The ³G terms of f⁴ with a reversed quadrupole force: a test of Hund's first rule by pair counting

Four electrons occupy the 14 states of one l = 3 shell, without spin–orbit coupling. They interact with the Slater–Condon parameters F₂ = −10, F₄ = 9 and F₆ = 1 (F₂ = F²/225, F₄ = F⁴/1089, F₆ = F⁶/7361.64, and F⁰ is dropped). Bound E, the lowest of the three ³G terms, and compare it with the term that Hund's rules pick.

Bounds are rounded outwards (lower ones down, upper ones up). Gaps and percentages come from the printed numbers.

H = Σ V_λ n_λ, where n_λ counts the pairs of orbital angular momentum λ, and the V_λ for λ = 0, 1, … are
¹S: 60 F₂ + 198 F₄ + 1716 F₆ = 2898
³P: 45 F₂ + 33 F₄ − 1287 F₆ = −1440
¹D: 19 F₂ − 99 F₄ + 715 F₆ = −366
³F: −10 F₂ − 33 F₄ − 286 F₆ = −483
¹G: −30 F₂ + 97 F₄ + 78 F₆ = 1251
³H: −25 F₂ − 51 F₄ − 13 F₆ = −222
¹I: 25 F₂ + 9 F₄ + F₆ = −168
Hund's term ⁵I occurs once and contains the determinant with m = 3, 2, 1, 0 up. That has n₁ = 3/7, n₃ = 5/3 and n₅ = 82/21, so E(⁵I) = −2289.

Minimizing ⟨H⟩ over mean n_λ ≥ 0, under conditions that every state obeys, bounds E from below. Of the 6 pairs, spin 1 makes Y = n₁ + n₃ + n₅ = S(S + 1)/2 + 3·4·2/8 = 4 triplets. L = 4 fixes X = 2 n₁ + 6 n₂ + 12 n₃ + 20 n₄ + 30 n₅ + 42 n₆ at 20 + 4·2·12 = 116. So E ≥ −5052, at n₁ = 22/7, n₅ = 6/7 and n₆ = 2. The squares of the charge and spin multipoles of rank k ≤ 6 can't be negative: G_k = 4 + 2 Σ R_k n_λ ≥ 0 and G′_k = 12 + 2 (Σ_(λ odd) − 3 Σ_(λ even)) R_k n_λ ≥ 0, with the 6j symbol R_k = 7(−1)^λ{3 3 λ; 3 3 k}. With v particles unpaired (the seniority), the quasi-spin Casimir gives n₀ = (4 − v)(12 − v)/28. Only v = 4 occurs here, so n₀ = 0.

Each step imposes the violated condition that raises the bound most. Bounds come from the unrounded minima.
1. G₆ = 4 + (1716 n₀ − 1287 n₁ + 715 n₂ − 286 n₃ + 78 n₄ − 13 n₅ + n₆)/858 is −0.725 there. Imposing G₆ ≥ 0 gives E ≥ −4691, at n₁ ≈ 2.80, n₂ ≈ 0.264, n₅ ≈ 1.20 and n₆ ≈ 1.74. In its place, G′₁ (which was −2.3) would give −4786.
Now all 12 hold. The linear program's multipliers give a certificate, in which no term after the first is negative in this sector. Using Σ n_λ = 6,
H = −229821/49 + 2784 n₀ + (1431/7) n₃ + 1749 n₄ + (24453/49) G₆ + (1110/7) (Y − 4) + (477/28) (X − 116) ≥ −229821/49.

The best ³G vector in 15 determinants, with n_λ ≈ 0, 1.28, 0.65, 1.15, 0.37, 1.58, 0.98, gives E ≤ −2685. Its excess of 2006 over −4691 comes from the certificate's terms (multiplier times value in the unrounded state), led by (24453/49)·2.25 for G₆ (56%), 1749·0.369 for n₄ (32%) and (1431/7)·1.15 for n₃ (12%). The linear program (1 ms) leaves a gap of 507% of 396, that vector's distance to ⁵I. For O cubic in the fermion operators, O†O + OO† ≥ 0 has no three-body part. These T1 and T2 conditions (90 ms) raise the bound to −4089 (gap 355%).
So −1800 ≤ E − E(⁵I) ≤ −396, with the lower bound from the run with T1 and T2, whose own certificate isn't printed. The trial state proves that ⁵I isn't the ground term.

Lower and upper bounds on the lowest term of each of these types, measured from ⁵I:
term | how many | linear program | + T1, T2 | at most
³P | 3 | −2708 | −2239 | −1275
³D | 2 | −2640 | −2166 | −1147
³F | 4 | −2538 | −2025 | −255
³G | 3 | −2402 | −1800 | −396
³H | 4 | −2157 | −1509 | −769
³I | 2 | −1749 | −1152 | −338
³K | 2 | −1197 | −726 | 168
³L | 1 | −501 | −178 | 1729
³M | 1 | 282 | 812 | 1279